Bounds on the lowest ²Σ⁺ and ⁴Π levels of BH₂⁴⁺ (line, R = 0.6 bohr)

Three electrons move in the continuum around fixed nuclei: B, H(1) and H(2) lie on a line in that order, with spacing R, where R = 0.6. In atomic units Ĥ = h₁ + h₂ + h₃ + 1/r₁₂ + 1/r₁₃ + 1/r₂₃, with h = −∇²/2 − 5/r_B − 1/r_H(1) − 1/r_H(2). Energies omit the nuclear repulsion, 1/0.6 + 5/0.6 + 5/1.2 ≈ 14.167. The point group is C∞v, of whose rotations about the z axis only multiples of 45° are used to sort the states. In each of the sectors ²Σ⁺ (totally symmetric) and ⁴Π (transforming like x), the levels are E₀ ≤ E₁ ≤ …, with each multiplet counted once. Enclose E₀.

Bounds are rounded outwards (lower ones and ρ down, upper ones up). Percentage gaps come from the printed numbers.

The simplest bound unites the centres. With the hydrogen-like g_A = −∇²/2 − 7/r_A, h = (5/7)g_B + (1/7)g_H(1) + (1/7)g_H(2), so dropping the repulsion and filling each g's shells gives at least −55.125 for doublets (1s² 2s) and −36.75 for quartets (1s 2s 2p). The states of h below −1.21 are counted by the eigenvalues above 1 of its Birman–Schwinger kernel. Expanding that in 1950 Sturmians, with a bound on the rest, shows that eigenvalue number 31 is at most 0.94, so there are only 30: 10×σ + 6×π + 3×δ + φ. Gaussian orbitals |i⟩ approximate those, and 6×σ + 3×π + δ more allow for correlation. Bounds on their residuals prove h ≥ Σ eᵢ|i⟩⟨i| − 1.21(1 − P), where P projects on all 44. These are the main ones used below, with their radius about the centre of charge, their mean inverse distance from each kind of centre (which shows where they sit) and their e:

orbital | √⟨r²⟩ | ⟨1/r_B⟩ | ⟨1/r_H(1)⟩ | ⟨1/r_H(2)⟩ | e
1σ | 0.417 | 4.99 | 1.73 | 0.85 | −15.030
2σ | 0.821 | 1.49 | 2.16 | 1.61 | −6.360
1π | 0.962 | 1.39 | 1.18 | 0.80 | −4.972
3σ | 1.24 | 1.35 | 0.87 | 0.60 | −4.506
4σ | 1.5 | 0.93 | 1.01 | 1.30 | −3.173
2π | 1.6 | 0.76 | 0.79 | 0.79 | −2.741
5σ | 1.9 | 0.71 | 0.84 | 0.70 | −2.732
1δ | 1.8 | 0.70 | 0.68 | 0.58 | −2.515
3π | 2.2 | 0.66 | 0.60 | 0.48 | −2.370
1φ | 2.8 | 0.42 | 0.41 | 0.39 | −1.484

Without repulsion a configuration has its bare energy, the sum of its e. Bazley's projection restores part of the repulsion: by Cauchy–Schwarz, 1/r₁₂ is at least the operator that is (Q r₁₂ Q)⁻¹ on a set Q of orbital pairs and 0 elsewhere. One use of it is to split Ĥ into pairs, as half the sum of hᵢ + hⱼ + 2/rᵢⱼ. Each term is then above −19.156 (³Σ⁺) as a triplet and −24.712 (¹Σ⁺) as a singlet. That gives (3/4)(−19.156 − 24.712) ≥ −32.901 for doublets, which have on average 3/2 pairs of each kind, and (3/2)(−19.156) ≥ −28.734 for quartets, whose three pairs are all triplets. With the three projected repulsions kept together, a state with an electron outside P is only known to lie above the other two electrons' bound plus that electron's −1.21. That is a ceiling on the bounds, at −27.288 − 1.21 = −28.498 for doublets and −20.231 − 1.21 = −21.441 for quartets. With all pairs in Q, the sectors with the lowest bounds are:

sector | lowest configuration | bare | configurations | E₀ ≥
²Σ⁺ | (1σ)² 2σ | −15.030 − 15.030 − 6.360 = −36.420 | 3328 | −31.333
²Π | (1σ)² 1π | −15.030 − 15.030 − 4.972 = −35.032 | 4741 | −30.014
²Δ | (1σ)² 1δ | −15.030 − 15.030 − 2.515 = −32.575 | 3508 | −28.610
²Φ | (1σ)² 1φ | −15.030 − 15.030 − 1.484 = −31.544 | 2349 | ceiling
⁴Π | 1σ 2σ 1π | −15.030 − 6.360 − 4.972 = −26.362 | 2245 | −23.225
⁴Σ⁺ | 1σ 2σ 3σ | −15.030 − 6.360 − 4.506 = −25.896 | 1412 | −23.062
⁴Σ⁻ | 1σ (1π)² | −15.030 − 4.972 − 4.972 = −24.974 | 1076 | −21.861
⁴Δ | 1σ 2σ 1δ | −15.030 − 6.360 − 2.515 = −23.905 | 1628 | −21.589
⁴Φ | 1σ 2σ 1φ | −15.030 − 6.360 − 1.484 = −22.874 | 1085 | ceiling

The next bare energies in ²Σ⁺ are (1σ)² 3σ at −34.566, (1σ)² 4σ at −33.233 and (1σ)² 5σ at −32.792. The next bare energies in ⁴Π are 1σ 1π 3σ at −24.508, 1σ 2σ 2π at −24.131 and 1σ 2σ 3π at −23.760. With Q limited to pairs of the lowest orbitals (28 s in all), the ceiling and the first two levels' bounds are:

orbitals | ²Σ⁺ ceiling | E₀ ≥ | E₁ ≥ | ⁴Π ceiling | E₀ ≥ | E₁ ≥
2 | −28.945 | −32.242 | −31.977 | −21.569 | −25.332 | −24.510
4 | −28.938 | −32.235 | −31.968 | −21.569 | −23.497 | −23.477
5 | −28.894 | −31.917 | −30.858 | −21.558 | −23.483 | −23.090
8 | −28.881 | −31.863 | −30.404 | −21.529 | −23.441 | −22.690
13 | −28.873 | −31.836 | −30.315 | −21.519 | −23.398 | −21.875
18 | −28.858 | −31.810 | −30.273 | −21.511 | −23.388 | −21.835
30 | −28.850 | −31.796 | −30.254 | −21.507 | −23.372 | −21.815
37 | −28.773 | −31.668 | −30.132 | −21.475 | −23.299 | −21.754
44 | −28.498 | −31.333 | −29.811 | −21.441 | −23.225 | −21.710

For a normalized ψ of K symmetrized correlated Gaussians, λ = ⟨Ĥ⟩ is an upper bound and r = (Ĥ − λ)ψ is the residual. If λ < ρ ≤ E₁, then (Ĥ − E₀)(Ĥ − ρ) ≥ 0, which gives Temple's E₀ ≥ λ − ‖r‖²/(ρ − λ). Even with half its kinetic energy, h is certified to stay above −29. So with T the electrons' kinetic energy and any s > 0, Ĥ + c ≥ (T + s)/2 for c = 87 + s/2. Dividing the product by Ĥ + c discounts the residual's short wavelengths, and gives the weighted bound E₀ ≥ λ − μ(ρ + c)/(ρ − λ) for a certified μ ≥ 2⟨r|(T + s)⁻¹|r⟩. Both norms are rounded up far enough to cover the rounding of λ.

²Σ⁺ has ρ = −29.811, s = 20 and c = 97:

K | λ | ‖r‖² | μ | Temple's bound | weighted bound | seconds
4 | −30.696 | 212 | 0.506 | −270.3 | −69.112 | 0.1
8 | −30.912 | 134 | 0.241 | −152.7 | −45.620 | 0.3
16 | −31.026 | 108 | 0.119 | −120.0 | −37.607 | 0.8
32 | −31.085 | 69.7 | 0.0364 | −85.8 | −33.005 | 2.1
64 | −31.101 | 34.7 | 0.00887 | −58.1 | −31.563 | 7.2
128 | −31.104 | 18.6 | 0.00204 | −45.5 | −31.211 | 27
256 | −31.1049 | 9.41 | 0.000415 | −38.38 | −31.1265 | 110

In the last row ρ − λ = 1.2939, so the weighted bound subtracts 0.000415·67.189/1.2939 ≤ 0.0216.

⁴Π has ρ = −21.71, s = 20 and c = 97 (its Gaussians also reach ⁴Φ, which Bazley's bound puts above −21.441):

K | λ | ‖r‖² | μ | Temple's bound | weighted bound | seconds
4 | −22.770 | 136 | 0.382 | −151.1 | −49.903 | 0.3
8 | −22.985 | 94.9 | 0.214 | −97.5 | −35.622 | 0.6
16 | −23.126 | 74.4 | 0.0968 | −75.7 | −28.273 | 1.5
32 | −23.174 | 44.5 | 0.0348 | −53.6 | −24.964 | 4.4
64 | −23.188 | 26.6 | 0.0105 | −41.2 | −23.723 | 15
128 | −23.192 | 13.6 | 0.00267 | −32.37 | −23.328 | 53
256 | −23.1938 | 8.48 | 0.000616 | −28.91 | −23.2251 | 220

In the last row ρ − λ = 1.4838, so the weighted bound subtracts 0.000616·75.29/1.4838 ≤ 0.0313.

Here are the lower bounds together. In brackets is each one's gap to the best upper bound, relative to the ionization energy (the ion's ground energy, from a separate trial function, less this level's upper bound: −27.093 + 31.104 = 4.011 for ²Σ⁺) and the mean electron repulsion (2.936 for ⁴Π).

method | ²Σ⁺ | ⁴Π
united centres | −55.125 (599%) | −36.75 (462%)
bare | −36.420 (133%) | −26.362 (108%)
pairs | −32.901 (45%) | −28.734 (189%)
Bazley, 44 orbitals | −31.333 (5.7%) | −23.225 (1.1%)
Temple | −38.38 (181%) | −28.91 (195%)
weighted | −31.1265 (0.54%) | −23.2251 (1.1%)
E₀ ∈ | [−31.1265, −31.1049] | [−23.225, −23.1938]

⁴Π − ²Σ⁺ is in [7.8799, 7.9327], and the first row whose bound on ⁴Π proves that order is "bare". Adding at least 14.166 for the centres puts ²Σ⁺ above −16.961, at least 5.511 above separated ground-state B³⁺ + H + H⁺ (at most −(5 − 5/16)² − 1/2 ≤ −22.472, by a screened 1s² trial function). Adding at least 14.166 for the centres puts ⁴Π above −9.059, at least 4.441 above separated ground-state B⁴⁺ + H + H (−25/2 − 1/2 − 1/2 = −13.5). The lowest doublet is ²Σ⁺, as the same methods give ²Π ≥ −30.014, ²Δ ≥ −28.610 and at least −28.498 in every other sector. The lowest quartet is ⁴Π, as the same methods give ⁴Σ⁺ ≥ −23.062, ⁴Σ⁻ ≥ −21.861, ⁴Δ ≥ −21.589 and at least −21.441 in every other sector. The last trial functions have these means, which are not bounds (Σ runs over the electrons or their pairs, and equivalent centres are averaged):

state | kinetic energy | r₁₂ | Σ1/rᵢⱼ | Σ1/r_B | Σ1/r_H(1) | Σ1/r_H(2)
²Σ⁺ | 25.432 | 0.919 | 4.940 | 10.564 | 5.239 | 3.417
⁴Π | 18.912 | 1.24 | 2.936 | 7.418 | 4.681 | 3.271